Chiral XY chain with a biquadratic coupling in the potential 0.2(1 − cos 3x)

An infinite classical chain has planar spins at angles xᵢ, and H = Σ [W(xᵢ₊₁ − xᵢ) + V(xᵢ)], with W(d) = 1 − cos(d − a) + 0.5(1 − cos 2d) and V(x) = 0.2(1 − cos 3x). Bound the least energy per site, E₀, over all configurations and mean twists, for a = 45°, 60°, 90°, 115°, 145° and 155°.

Bounds are rounded outwards (lower ones down, upper ones up) after allowing for numerical error, so even a round value can move by one in the last place. Gaps come from the printed bounds.

Give the link from x to y the energy W(y − x) + (V(x) + V(y))/2 + u(y) − u(x). For any bounded u the last two terms telescope, so the cheapest link bounds E₀ from below. The symmetry (x, y) → (−y, −x) allows an odd u, so take u = Σ bₘ sin 3mx, with m = 1 to n. A linear program chooses the bₘ, and interval arithmetic on a refined grid, with a bound on the curvature between its points, proves each minimum. By periodicity only |y − x − a| ≤ π matters.

For a = 45°, the trial state, from a search of periodic ones, has every x = 0°. It gives E₀ ≤ 0.29290, while states with mean steps of 17.1° and 20° lie 23% and 28% higher (such comparisons use unrounded energies, and omit rivals with periods over 7 sites, which can lie closer or slightly lower). With u = 0 a cheapest link runs from about −6° to 6°, and changes sin 3x by 0.62, which a chain cannot do on average. Percentages are relative to the upper bound.

n | bₘ | lower bound | gap
0 | – | 0.2140 | 27%
1 | 0.23 | 0.29284 | 0.020%

For a = 60°, the trial state has every x = 0°. It gives E₀ ≤ 0.50001, while states with mean steps of 17.1° and 20° lie 1.6% and 2.6% higher. With u = 0 a cheapest link runs from about −8° to 8°, and changes sin 3x by 0.81.

n | bₘ | lower bound | gap
0 | – | 0.373 | 25%
1 | 0.168 | 0.4776 | 4.5%
2 | 0.1851, 0.0267 | 0.49611 | 0.78%
3 | 0.1851, 0.0283, 0.0077 | 0.49903 | 0.20%

For a = 90°, the trial state takes x = 0° and repeats 120° further on, a mean step of 120°. It gives E₀ ≤ 0.88398, while states with mean steps of 102.9° and 100° lie 0.70% and 0.82% higher. With u = 0 a cheapest link runs from about −131° to 11°, and changes sin 3x by 1.1.

n | bₘ | lower bound | gap
0 | – | 0.7955 | 10%
1 | 0.1 | 0.87890 | 0.57%
2 | 0.10, 0.01 | 0.88391 | 0.0079%

For a = 115°, the trial state has 13 relaxed values of x (not listed) and repeats 2040° further on, a mean step of 156.9°. It gives E₀ ≤ 0.59404, while states with mean steps of 160° and 154.3° lie 0.17% and 0.38% higher. With u = 0 a cheapest link runs from about −16° to 136°, and changes sin 3x by 1.5.

n | bₘ | lower bound | gap
0 | – | 0.487 | 18%
1 | 0.0646 | 0.5799 | 2.4%
2 | 0.0628, 0.0079 | 0.59300 | 0.18%

For a = 145°, the trial state takes x = 21.3°, 195°, 360°, 525°, 698.7° and repeats 840° further on, a mean step of 168°. It gives E₀ ≤ 0.31350, while states with mean steps of 171.4° and 160° lie 1.4% and 7.8% higher. With u = 0 a cheapest link runs from about −21° to 141°, and changes sin 3x by 1.8.

n | bₘ | lower bound | gap
0 | – | 0.2482 | 21%
1 | 0.0317 | 0.30477 | 2.8%
2 | 0.030, 0.007 | 0.31159 | 0.61%
3 | 0.0307, 0.0072, 0.0015 | 0.31307 | 0.14%

For a = 155°, the trial state takes x = 15.8°, 191.2°, 360°, 528.8°, 704.2°, 870.7°, 1049.3° and repeats 1200° further on, a mean step of 171.4°. It gives E₀ ≤ 0.25457, while states with mean steps of 168° and 180° lie 2.1% and 9.3% higher. With u = 0 a cheapest link runs from about −143° to 23°, and changes sin 3x by 1.9.

n | bₘ | lower bound | gap
0 | – | 0.2052 | 19%
1 | 0.0223 | 0.24658 | 3.1%
2 | 0.0203, 0.0080 | 0.25216 | 0.95%
3 | 0.0209, 0.0091, 0.0017 | 0.25435 | 0.086%

The lower bounds took 2 s.